CO₃²⁹⁺ as an irregular planar cluster: a two-sided bound from Temple's inequality, with the next level bounded by Sturmians

An electron moves around these fixed nuclei, with positions (x, y, z) in bohr:
  1: charge 6 at (0.01, 0.02, 0)
  2: charge 8 at (−0.04, −0.07, 0)
  3: charge 8 at (−0.1, 0.04, 0)
  4: charge 8 at (0.12, 0.01, 0)
E is the ground-state energy. In atomic units, without the constant repulsion between the nuclei, H = −∇²/2 + V, where V is the sum over the nuclei of −(charge)/(distance from the nucleus). Write Δ for ∇².
A variational calculation with many Gaussians gives E ≈ −200.12 (computed). It guides the search, but the proof does not rely on it. The task is to bound E from both sides, without a basis set. Proved bounds are rounded outwards at each step, and the window comes from the printed bounds.

Let E₁ be the next level among states that are even in z, as the lowest one is. On these states (H − E)(H − E₁) ≥ 0, as no level lies between. For a trial state with mean ⟨H⟩ < E₁ and variance σ² = ⟨H²⟩ − ⟨H⟩², that gives
  ⟨H⟩ − σ²/(E₁ − ⟨H⟩) ≤ E ≤ ⟨H⟩ (Temple's inequality).
E₁ may be replaced by a proved lower bound that is still above ⟨H⟩, but not by a variational estimate, which is too high. So first bound E₁ from below.

Let T = (k² − ∇²)/2. By the Birman–Schwinger principle, H has as many levels below −k²/2 as −kT⁻¹V has eigenvalues above k. For one nucleus of charge Z, that operator's eigenvalues are Z/n, and its eigenfunctions are the Sturmians of shell n, which are hydrogen-like orbitals that all have the exponent k. Keep the shells n ≤ N on each nucleus, and raise its other eigenvalues to Z/(N + 1). In the inner product ⟨f|T|g⟩, that gives
  −kT⁻¹V ≤ C + F,
where the number C is the sum of Z/(N + 1) over the nuclei, and F is the sum of Z(1/n − 1/(N + 1)) times the projection on each shell that is kept. F has finite rank, so its eigenvalues are those of a small matrix of the Sturmians' overlaps. These are polynomials times exponentials, such as (1 + kR) exp(−kR) for two 1s Sturmians a distance R apart. If C plus F's second largest eigenvalue on these states is at most k, then E₁ ≥ −k²/2. Here are the smallest such k, rounded up, as shells are added:
  N | size of the matrix | C | k | F's two largest eigenvalues | −k²/2, rounded down
  1 | 4 | 15.000 | 18.9 | 6.925, 3.817 | −179
  2 | 16 | 10.000 | 16.3 | 11.810, 6.229 | −133
  3 | 40 | 7.500 | 15.8 | 14.404, 8.220 | −125
At k = 15.8, the condition was verified in interval arithmetic, which proves E₁ ≥ −125.

Terms that are alike share a coefficient, and are written as sums:
  Σ is over all the nuclei
  Σ_A is over nucleus 1
  Σ_B is over nucleus 2
  Σ_C is over nucleus 3
  Σ_K is over the pair (1, 2), 0.10 apart
  Σ_L is over the pair (1, 3), 0.11 apart
  Σ_M is over the pair (1, 4), 0.11 apart
  Σ_N is over the pair (2, 3), 0.13 apart
  Σ_T is over the triple (1, 2, 3)
Inside a sum, a, b and d are the electron's distances from the first, second and third nucleus. So |∇a| = 1 and Δa = 2/a, and c = ∇a·∇b is the cosine of the angle between the directions to the two nuclei. Also r² = x² + y² + z².

Now take ψ = P, with P a combination of Slater-like functions, so that Hψ = VP − ΔP/2. The variance is the mean square of Hψ/ψ − ⟨H⟩, the deviation of the local energy. The tables of regions show where that is large, but do not steer the search. Each round scans a fixed list of functions, with exponents and constants sized from the variational calculation, skipping any that are nearly combinations of those in use. Of the candidates that do not raise ⟨H⟩ too far, it keeps the one that gives the least σ². The others shown are sampled afterwards, favouring a low σ² or ⟨H⟩ but leaving out near-ties with the one kept. These rounds are only computed, and the last state is then treated rigorously.

Using the computed E, draw an exponent at random near 0.9√(−2E), and round it. Start with equal orbitals on all the nuclei, P = Σ(exp(−18a)).
Then ⟨H⟩ ≈ −194 and σ² ≈ 8600. Temple's correction is about 8600/69 ≈ 120.

Round 1. The variance comes from these regions:
  region | probability | share of σ² | mean deviation there
  within 0.03 of nucleus 1 | 3% | 23% | 150
  within 0.03 of nucleus 2 | 2% | 16% | 160
  within 0.03 of nucleus 3 | 2% | 20% | 200
  within 0.03 of nucleus 4 | 2% | 25% | 260
  in between | 90% | 16% | −17
  over 0.2 from every nucleus | 1% | under 0.5% | −4
Some of the candidates have these Laplacians:
  f = Σ_L((b² − a²) exp(−30b)), Δf = Σ_L((60a²/b − 180b − 900a² + 120ac + 900b²) exp(−30b)).
  f = exp(−18√(0.01 + r²)), Δf = (324r²/(0.01 + r²) + 18r²/((0.01 + r²)√(0.01 + r²)) − 54/√(0.01 + r²)) exp(−18√(0.01 + r²)).
  f = Σ_N(exp(−9a − 9b)), Δf = Σ_N((−18/a − 18/b + 162 + 162c) exp(−9a − 9b)).
  f = Σ_N(exp(−3.6a − 14.4b)), Δf = Σ_N((−7.2/a − 28.8/b + 12.96(17 + 8c)) exp(−3.6a − 14.4b)).
With the coefficients that minimize σ² for each of the 90 candidates, the results include:
  function | its coefficient | ⟨H⟩ | σ²
  Σ_L((b² − a²) exp(−30b)) | 28 | −194.89 | 6940
  exp(−18√(0.01 + r²)) | 9.6 | −199.11 | 362
  Σ_N(exp(−9a − 9b)) | 9.4 | −190.25 | 2530
  Σ_T(exp(−6a − 6b − 6d)) | 13 | −197.03 | 818
  Σ_N(exp(−3.6a − 14.4b)) | 1.7 | −191.18 | 7160
Keep exp(−18√(0.01 + r²)). Rounded, P = Σ(exp(−18a)) + 10 exp(−18√(0.01 + r²)).
Then ⟨H⟩ ≈ −199.1 and σ² ≈ 360. Temple's correction is about 360/74 ≈ 4.9.

Round 2. The variance comes from these regions:
  region | probability | share of σ² | mean deviation there
  within 0.03 of nucleus 1 | 3% | 1% | 11
  within 0.03 of nucleus 2 | 1% | 12% | −50
  within 0.03 of nucleus 3 | 1% | 6% | −17
  within 0.03 of nucleus 4 | 1% | 13% | 28
  in between | 92% | 67% | within ±0.5
  over 0.2 from every nucleus | 2% | 1% | 10
Some of the candidates have these Laplacians:
  f = Σ_C(exp(−18a)/(0.1 + a)), Δf = Σ_C((−36/(a(0.1 + a)) + 324/(0.1 + a) − 2/(a(0.1 + a)²) + 36/(0.1 + a)² + 2/(0.1 + a)³) exp(−18a)).
  f = Σ_L(exp(−9a − 9b)), Δf = Σ_L((−18/a − 18/b + 162 + 162c) exp(−9a − 9b)).
  f = Σ_N(exp(−15a − 15b)), Δf = Σ_N((−30/a − 30/b + 450 + 450c) exp(−15a − 15b)).
  f = Σ_K(exp(−30a − 30b)), Δf = Σ_K((−60/a − 60/b + 1800(1 + c)) exp(−30a − 30b)).
With the coefficients that minimize σ² for each of the 89 candidates, the results include:
  function | its coefficient | ⟨H⟩ | σ²
  Σ_C(exp(−18a)/(0.1 + a)) | no gain (meaning under about 1%)
  Σ_L(exp(−9a − 9b)) | 0.39 | −199.19 | 353
  Σ_N(exp(−9a − 9b)) | 2.3 | −199.94 | 152
  Σ_N(exp(−15a − 15b)) | 2.1 | −199.68 | 227
  Σ_K(exp(−30a − 30b)) | 0.77 | −199.10 | 355
Keep Σ_N(exp(−9a − 9b)). Rounded, P = Σ(exp(−18a)) + 10 exp(−18√(0.01 + r²)) + 2.3 Σ_N(exp(−9a − 9b)).
Then ⟨H⟩ ≈ −199.9 and σ² ≈ 150. Temple's correction is about 150/75 ≈ 2.0.

Round 3. The variance comes from these regions:
  region | probability | share of σ² | mean deviation there
  within 0.03 of nucleus 1 | 2% | 14% | −19
  within 0.03 of nucleus 2 | 2% | 7% | −20
  within 0.03 of nucleus 3 | 1% | 13% | 12
  within 0.03 of nucleus 4 | 1% | 16% | 11
  in between | 92% | 49% | within ±0.5
  over 0.2 from every nucleus | 2% | 1% | 10
Some of the candidates have these Laplacians:
  f = x² exp(−18√(0.01 + r²))/(0.01 + r²), Δf = (2/(0.01 + r²) − 126x²/((0.01 + r²)√(0.01 + r²)) − 14x²/(0.01 + r²)² + 324r²x²/(0.01 + r²)² + 90r²x²/((0.01 + r²)²√(0.01 + r²)) + 8r²x²/(0.01 + r²)³) exp(−18√(0.01 + r²)).
  f = Σ_K((a + b) exp(−9a − 9b)), Δf = Σ_K((2/a + 2/b − 72 − 18a/b − 18b/a + 162a + 162b − 36c + 162ac + 162bc) exp(−9a − 9b)).
  f = Σ_M(exp(−14.4a − 3.6b)), Δf = Σ_M((−28.8/a − 7.2/b + 12.96(17 + 8c)) exp(−14.4a − 3.6b)).
  f = Σ_L((b² − a²) exp(−60b)), Δf = Σ_L((120a²/b − 360b − 3600a² + 240ac + 3600b²) exp(−60b)).
  f = Σ_B(exp(−18a)/(0.1 + a)), Δf = Σ_B((−36/(a(0.1 + a)) + 324/(0.1 + a) − 2/(a(0.1 + a)²) + 36/(0.1 + a)² + 2/(0.1 + a)³) exp(−18a)).
  f = z² exp(−18√(0.01 + r²))/(0.01 + r²), Δf = (2/(0.01 + r²) − 126z²/((0.01 + r²)√(0.01 + r²)) − 14z²/(0.01 + r²)² + 324r²z²/(0.01 + r²)² + 90r²z²/((0.01 + r²)²√(0.01 + r²)) + 8r²z²/(0.01 + r²)³) exp(−18√(0.01 + r²)).
With the coefficients that minimize σ² for each of the 88 candidates, the results include:
  function | its coefficient | ⟨H⟩ | σ²
  x² exp(−18√(0.01 + r²))/(0.01 + r²) | 2.5 | −199.91 | 122
  Σ_K((a + b) exp(−9a − 9b)) | no gain
  Σ_M(exp(−14.4a − 3.6b)) | 0.59 | −199.91 | 118
  Σ_L((b² − a²) exp(−60b)) | 6.7 | −199.95 | 124
  Σ_B(exp(−18a)/(0.1 + a)) | 0.0055 | −199.95 | 150
  z² exp(−18√(0.01 + r²))/(0.01 + r²) | −2.0 | −200.01 | 124
Keep Σ_M(exp(−14.4a − 3.6b)). Rounded, P = Σ(exp(−18a)) + 10 exp(−18√(0.01 + r²)) + 3 Σ_N(exp(−9a − 9b)) + 0.6 Σ_M(exp(−14.4a − 3.6b)).
Then ⟨H⟩ ≈ −199.9 and σ² ≈ 120. Temple's correction is about 120/75 ≈ 1.6.

Round 4. The variance comes from these regions:
  region | probability | share of σ² | mean deviation there
  within 0.03 of nucleus 1 | 2% | 3% | 5
  within 0.03 of nucleus 2 | 2% | 10% | −22
  within 0.03 of nucleus 3 | 1% | 12% | 9
  within 0.03 of nucleus 4 | 1% | 11% | −4
  in between | 92% | 63% | within ±0.5
  over 0.2 from every nucleus | 2% | 1% | 9
Some of the candidates have these Laplacians:
  f = Σ_L((a − b)² exp(−9a − 9b)), Δf = Σ_L((4(a − b)/a − 18(a − b)²/a − 4(a − b)/b − 18(a − b)²/b + 4(1 − c) + 162(1 + c)(a − b)²) exp(−9a − 9b)).
  f = Σ_N(b exp(−18a)), Δf = Σ_N((2/b − 36b/a + 324b − 36c) exp(−18a)).
  f = Σ_K((a² − b²) exp(−30a)), Δf = Σ_K((−180a + 60b²/a + 900a² − 900b² + 120bc) exp(−30a)).
With the coefficients that minimize σ² for each of the 87 candidates, the results include:
  function | its coefficient | ⟨H⟩ | σ²
  Σ_L((a − b)² exp(−9a − 9b)) | −29 | −199.94 | 97.4
  Σ_N(b exp(−18a)) | 1.6 | −199.90 | 105
  Σ_B(exp(−18a)/(0.1 + a)) | 0.012 | −199.92 | 110
  Σ_K((a² − b²) exp(−30a)) | 9.0 | −199.92 | 116
  z² exp(−18√(0.01 + r²))/(0.01 + r²) | −1.8 | −199.97 | 101
Keep Σ_L((a − b)² exp(−9a − 9b)). Rounded, P = Σ(exp(−18a)) + 9 exp(−18√(0.01 + r²)) + 3 Σ_N(exp(−9a − 9b)) + 0.8 Σ_M(exp(−14.4a − 3.6b)) − 30 Σ_L((a − b)² exp(−9a − 9b)).
Then ⟨H⟩ ≈ −200.0 and σ² ≈ 99. Temple's correction is about 99/75 ≈ 1.3.

Round 5. The variance comes from these regions:
  region | probability | share of σ² | mean deviation there
  within 0.03 of nucleus 1 | 2% | 2% | within ±0.5
  within 0.03 of nucleus 2 | 2% | 9% | −15
  within 0.03 of nucleus 3 | 1% | 3% | −10
  within 0.03 of nucleus 4 | 1% | 18% | 7
  in between | 92% | 66% | within ±0.5
  over 0.2 from every nucleus | 2% | 2% | 9
Some of the candidates have these Laplacians:
  f = Σ_M(exp(−18a)/(0.3 + b)), Δf = Σ_M((−36/(a(0.3 + b)) + 324/(0.3 + b) − 2/(b(0.3 + b)²) + 36c/(0.3 + b)² + 2/(0.3 + b)³) exp(−18a)).
  f = Σ_M(ab exp(−9a − 9b)), Δf = Σ_M((2a/b + 2b/a − 18a(2 + c) − 18b(2 + c) + 2c + 162ab(1 + c)) exp(−9a − 9b)).
  f = Σ_K(exp(−18a)/(0.1 + b)), Δf = Σ_K((−36/(a(0.1 + b)) + 324/(0.1 + b) − 2/(b(0.1 + b)²) + 36c/(0.1 + b)² + 2/(0.1 + b)³) exp(−18a)).
  f = Σ_A(exp(−18a)/(0.3 + a)), Δf = Σ_A((−36/(a(0.3 + a)) + 324/(0.3 + a) − 2/(a(0.3 + a)²) + 36/(0.3 + a)² + 2/(0.3 + a)³) exp(−18a)).
  f = Σ_M((b² − a²) exp(−60b)), Δf = Σ_M((120a²/b − 360b − 3600a² + 240ac + 3600b²) exp(−60b)).
With the coefficients that minimize σ² for each of the 86 candidates, the results include:
  function | its coefficient | ⟨H⟩ | σ²
  Σ_M(exp(−18a)/(0.3 + b)) | −0.26 | −199.95 | 93.3
  Σ_M(ab exp(−9a − 9b)) | no gain
  Σ_K(exp(−18a)/(0.1 + b)) | no gain
  z² exp(−18√(0.01 + r²))/(0.01 + r²) | −1.4 | −199.98 | 85.9
  Σ_A(exp(−18a)/(0.3 + a)) | −0.065 | −199.96 | 94.9
  Σ_M((b² − a²) exp(−60b)) | 7.8 | −199.99 | 69.3
Keep Σ_M((b² − a²) exp(−60b)). Rounded, P = Σ(exp(−18a)) + 8 exp(−18√(0.01 + r²)) + 2.4 Σ_N(exp(−9a − 9b)) + 0.6 Σ_M(exp(−14.4a − 3.6b)) − 30 Σ_L((a − b)² exp(−9a − 9b)) + 8 Σ_M((b² − a²) exp(−60b)).
Then ⟨H⟩ ≈ −199.99 and σ² ≈ 70. Temple's correction is about 70/75 ≈ 0.93.

Round 6. The variance comes from these regions:
  region | probability | share of σ² | mean deviation there
  within 0.03 of nucleus 1 | 2% | 2% | 1
  within 0.03 of nucleus 2 | 2% | 12% | −8
  within 0.03 of nucleus 3 | 1% | 5% | −5
  within 0.03 of nucleus 4 | 1% | 4% | 2
  in between | 92% | 75% | within ±0.5
  over 0.2 from every nucleus | 2% | 2% | 9
Some of the candidates have these Laplacians:
  f = Σ_K(b exp(−18a)), Δf = Σ_K((2/b − 36b/a + 324b − 36c) exp(−18a)).
  f = Σ_A(a exp(−30a)), Δf = Σ_A((2/a − 120 + 900a) exp(−30a)).
  f = y exp(−18√(0.01 + r²))/(0.01 + r²), Δf = (−90y/((0.01 + r²)√(0.01 + r²)) − 10y/(0.01 + r²)² + 324r²y/(0.01 + r²)² + 90r²y/((0.01 + r²)²√(0.01 + r²)) + 8r²y/(0.01 + r²)³) exp(−18√(0.01 + r²)).
With the coefficients that minimize σ² for each of the 85 candidates, the results include:
  function | its coefficient | ⟨H⟩ | σ²
  Σ_K(b exp(−18a)) | −2.1 | −200.03 | 61.4
  x² exp(−18√(0.01 + r²))/(0.01 + r²) | 1.3 | −199.99 | 61.4
  Σ_A(a exp(−30a)) | −0.99 | −199.99 | 68.5
  y exp(−18√(0.01 + r²))/(0.01 + r²) | −0.12 | −200.02 | 57.4
  Σ_L((b² − a²) exp(−60b)) | 3.3 | −199.99 | 66.0
Keep y exp(−18√(0.01 + r²))/(0.01 + r²). Rounded, P = Σ(exp(−18a)) + 7 exp(−18√(0.01 + r²)) + 2.3 Σ_N(exp(−9a − 9b)) + 0.7 Σ_M(exp(−14.4a − 3.6b)) − 41 Σ_L((a − b)² exp(−9a − 9b)) + 8.2 Σ_M((b² − a²) exp(−60b)) − 0.12y exp(−18√(0.01 + r²))/(0.01 + r²).
Then ⟨H⟩ ≈ −200.02 and σ² ≈ 59. Temple's correction is about 59/75 ≈ 0.79.
One more round still finds a gain, but only six rounds were planned, so stop here.

For the last state kept, integration with interval arithmetic on boxes, with separate bounds at the nuclei and far away, gives −200.080 ≤ ⟨H⟩ ≤ −199.965 and σ² ≤ 59.7. Temple's correction is at most 59.7/74.9 ≤ 0.798, which proves −200.878 ≤ E ≤ −199.965, a window of 0.91.